Order of two Bloch levels at Γ in a hexagonal lattice with space group P6̄2m

A particle in the infinite continuum has H = −∇² + V, with

V = −0.1 C₁ + 0.05 C₂ + 0.05 C₃
C₁ = cos z
C₂ = [cos x + cos y + cos(x − y)] cos z
C₃ = [sin(2x − y) − sin(x − 2y) − sin(x + y)] cos z

The coordinates are the phases bᵢ·r of the cell's reciprocal basis, so ∇² = ∂x² + ∂x∂y + ∂y² + 0.25∂z², with energies in units of ħ²b₁²/2m. Reciprocal vectors G = (h, j, l) have integer entries, and |G|² = h² + hj + j² + 0.25l².

At Bloch vector k = (0, 0, 0), sector A is even under (x, y, z) → (−x, −x + y, z), and odd under (y, x, −z). Sector B is even under (−x, −x + y, z), (x, y, −z) and (y, x, z). Bound their lowest levels, E_A and E_B, and Δ = E_B − E_A.

Bounds and percentage ranges are rounded outwards (lower limits down, upper ones up). Percentages, and bounds on Δ for this V, come from the printed numbers.

Term by term V ≥ −(0.1×1 + 0.05×3 + 0.05×3) = −0.4, and subdividing the cell proves V ≥ v = −0.242.

Sector A has symmetrized waves of kinetic energy 0.25, 1, 1.25, …, of which nine are needed.

function | kinetic energy t | mean square
f₁ = sin z | 0.25 | 1/2
f₂ = sin 2z | 1 | 1/2
f₃ = [cos x + cos y + cos(x − y)] sin z | 1.25 | 3/4
f₄ = [cos x + cos y + cos(x − y)] sin 2z | 2 | 3/4
f₅ = sin 3z | 2.25 | 1/2
f₆ = [sin(2x − y) − sin(x − 2y) − sin(x + y)] sin z | 3.25 | 3/4
f₇ = [cos x + cos y + cos(x − y)] sin 3z | 3.25 | 3/4
f₈ = [sin(2x − y) − sin(x − 2y) − sin(x + y)] sin 2z | 4 | 3/4
f₉ = [sin(2x − y) − sin(x − 2y) − sin(x + y)] sin 3z | 5.25 | 3/4

C₁f₁ = (1/2) f₂
C₂f₁ = (1/2) f₄
C₃f₁ = (1/2) f₈
Vf₁ = −0.05 f₂ + 0.025 f₄ + 0.025 f₈
C₁f₂ = (1/2) f₁ + (1/2) f₅
C₂f₂ = (1/2) f₃ + (1/2) f₇
C₃f₂ = (1/2) f₆ + (1/2) f₉
Vf₂ = −0.05 f₁ + 0.025 f₃ − 0.05 f₅ + 0.025 f₆ + 0.025 f₇ + 0.025 f₉

So f₁ has energy θ = 0.25, and squared couplings (after normalization) w₂ = 0.05² = 0.0025, w₄ = 0.025²×(3/2) = 0.0009375 and w₈ = 0.025²×(3/2) = 0.0009375. Orthogonal to f₁ and f₂, H ≥ t + v ≥ 1.25 − 0.242 = 1.008. So E = 0.2457 is a lower bound if the Schur complement of H − E on f₁ and f₂ is nonnegative. Each other function lowers that by at most the product of its couplings over t + v − E, which leaves 1/2 × [[a, b], [b, c]], with
a = 0.0043 − 0.0009375/1.5123 − 0.0009375/3.5123 ≥ 0.00341
c = 0.7543 − 0.0009375/0.7623 − 0.0025/1.7623 − 0.001875/2.7623 − 0.0009375/4.7623 ≥ 0.75077
b = −0.05
As a > 0 and ac ≥ b², E_A ≥ 0.2457. From above, f₁ + u f₂ has energy (0.25 − 0.1 u + u²)/(1 + u²), and u = 0.066 gives E_A ≤ 0.2467.

Sector B starts at t = 0, 0.25, 1, …, of which nine are needed.

function | t | mean square
g₁ = 1 | 0 | 1
g₂ = cos z | 0.25 | 1/2
g₃ = cos x + cos y + cos(x − y) | 1 | 3/2
g₄ = cos 2z | 1 | 1/2
g₅ = [cos x + cos y + cos(x − y)] cos z | 1.25 | 3/4
g₆ = [cos x + cos y + cos(x − y)] cos 2z | 2 | 3/4
g₇ = sin(2x − y) − sin(x − 2y) − sin(x + y) | 3 | 3/2
g₈ = [sin(2x − y) − sin(x − 2y) − sin(x + y)] cos z | 3.25 | 3/4
g₉ = [sin(2x − y) − sin(x − 2y) − sin(x + y)] cos 2z | 4 | 3/4

C₁g₁ = g₂
C₂g₁ = g₅
C₃g₁ = g₈
Vg₁ = −0.1 g₂ + 0.05 g₅ + 0.05 g₈
C₁g₂ = (1/2) g₁ + (1/2) g₄
C₂g₂ = (1/2) g₃ + (1/2) g₆
C₃g₂ = (1/2) g₇ + (1/2) g₉
Vg₂ = −0.05 g₁ + 0.025 g₃ − 0.05 g₄ + 0.025 g₆ + 0.025 g₇ + 0.025 g₉

Here θ = 0, and w₂ = 0.1²/2 = 0.005, w₅ = 0.05²×(3/4) = 0.001875 and w₈ = 0.05²×(3/4) = 0.001875. Keeping g₁ and g₂, with E = −0.0214 below 1 − 0.242:
a = 0.0214 − 0.001875/1.0294 − 0.001875/3.0294 ≥ 0.01895
c = 0.1357 − 0.0021875/0.7794 − (3/6400)/1.7794 − 0.0009375/2.7794 − (3/6400)/3.7794 ≥ 0.13216
b = −0.05
As a > 0 and ac ≥ b², E_B ≥ −0.0214. From above, g₁ + u g₂ has energy (−0.1 u + 0.125 u²)/(1 + 0.5 u²), and u = 0.37 gives E_B ≤ −0.0186.

So far −0.2681 ≤ Δ ≤ −0.2643, which already puts B lower. Now let P project on a sector's n functions of least kinetic energy, listed above or not. Ritz's upper bound ignores the rest. Schur's lower bound keeps the couplings to them, but lowers V to −0.242 among them. Aronszajn's lowers W = V + 0.242 ≥ 0 to WP(PWP)⁻¹PW, and also bounds the second level, which Temple's inequality needs.

sector | n | Ritz (upper) | Schur | Aronszajn | Temple | (upper − best lower)/splitting | time
A | 1 | 0.2500 | 0.2442 | 0.2443 | 0.2416 | 2.1% | 3 ms
A | 3 | 0.24668 | 0.24578 | 0.24578 | 0.24415 | 0.34% | 2 ms
A | 8 | 0.24614 | 0.24586 | 0.24586 | 0.24487 | 0.10% | 3 ms
A | 18 | 0.24588091 | 0.24588083 | 0.24588083 | 0.24588019 | 3.0×10⁻⁵% | 3 ms
B | 1 | 0.000 | −0.069 | −0.059 | −0.104 | 22% | 4 ms
B | 4 | −0.0188 | −0.0214 | −0.0213 | −0.0327 | 0.94% | 4 ms
B | 9 | −0.02040 | −0.02103 | −0.02102 | −0.02704 | 0.23% | 4 ms
B | 21 | −0.02097778 | −0.02097817 | −0.02097817 | −0.02098768 | 0.00015% | 5 ms

Hence −0.26685908 ≤ Δ ≤ −0.26685861, and B is lower. Among all the levels at this k (uncertified), E_A is band 2 and E_B is band 1.

First-order perturbation theory gives Δ = −0.25. Second order gives 0.25 − 0.0025/0.75 − 0.0009375/1.75 − 0.0009375/3.75 ≈ 0.245880952 for A, which is provably too high, by 0.000015% to 0.000046% of |Δ|. For B it gives 0 − 0.005/0.25 − 0.001875/1.25 − 0.001875/3.25 ≈ −0.022076923, which is provably too low, by about 0.41% of |Δ|.

With λV in place of V, the two unrounded second-order sums predict Δ ≈ −0.25 − 0.01796 λ².

λ | predicted | certified Δ
−1 | −0.268 | [−0.267, −0.266]
0.25 | −0.251 | [−0.252, −0.251]
0.5 | −0.254 | [−0.255, −0.254]
1 | −0.268 | [−0.267, −0.266]
2 | −0.322 | [−0.309, −0.308]
4 | −0.537 | [−0.421, −0.420]